Lehmann's and Ritz's bounds from two functions for a linear rotor in an axial field

A linear rotor has H = L² + V with V = 2 cos²θ − 2 cos³θ, in units of its rotational constant. E₀ < E₁ < … are its levels among functions of θ alone. Enclose E₀ and E₁ with 2 × 2 matrices.

Bounds, including those on roots, are rounded outwards (lower ones down, upper ones up). Percentage gaps come from the rounded numbers as printed.

Here ∇²ψ = ψ″ + ψ′ cot θ, with weight sin θ. With c = cos θ ∈ [−1, 1], V = 2c² − 2c³.

Without V, level n is n(n + 1). Since
  V = 2c² − 2c³ = 2c²(1 − c) ≥ 0
min–max gives E₂ ≥ 6.

Put K = H − 6, and take χ₁ = 1 and χ₂ = c. Then Kχ₁ = −2c³ + 2c² − 6 and Kχ₂ = −2c⁴ + 2c³ − 4c. Averaging over the normalized measure, ⟨cⁿ⁺²⟩/⟨cⁿ⟩ = (n + 1)/(n + 3) and odd moments vanish, so ⟨c²⟩ = 1/3, ⟨c⁴⟩ = 1/5, ⟨c⁶⟩ = 1/7 and ⟨c⁸⟩ = 1/9. Then
  A₁₁ = (χ₁, Kχ₁) = ⟨−2c³ + 2c² − 6⟩ = 2/3 − 6 = −16/3
  A₁₂ = (χ₁, Kχ₂) = ⟨−2c⁴ + 2c³ − 4c⟩ = −2/5
  A₂₂ = (χ₂, Kχ₂) = ⟨−2c⁵ + 2c⁴ − 4c²⟩ = 2/5 − 4/3 = −14/15
  B₁₁ = (Kχ₁, Kχ₁) = ⟨4c⁶ − 8c⁵ + 4c⁴ + 24c³ − 24c² + 36⟩ = 4/7 + 4/5 − 8 + 36 = 1028/35
  B₁₂ = (Kχ₁, Kχ₂) = ⟨4c⁷ − 8c⁶ + 4c⁵ + 20c⁴ − 20c³ + 24c⟩ = −8/7 + 4 = 20/7
  B₂₂ = (Kχ₂, Kχ₂) = ⟨4c⁸ − 8c⁷ + 4c⁶ + 16c⁵ − 16c⁴ + 16c²⟩ = 4/9 + 4/7 − 16/5 + 16/3 = 992/315
and the overlaps are S = [[1, 0], [0, 1/3]]. A is negative definite, with determinant 1084/225.

Write E = 6 − s. Ritz's det(A + sS) = 0 is 75s² − 610s + 1084 = 0, with roots of at least 5.51 and 2.622. Lehmann's det(B + sA) = 0 is 39837s² − 346654s + 697332 = 0, with roots of at most 5.545 and 3.157. The latter is Ritz's method for 1/K on the vectors Kχ, and gives lower bounds on E₀ and E₁, since K has no third negative level.

So 0.455 ≤ E₀ ≤ 0.490 and 2.843 ≤ E₁ ≤ 3.378, gaps of 1.3% and 20% of the numerical spacing. The uncertified numerical values are 0.4671 and 3.1082.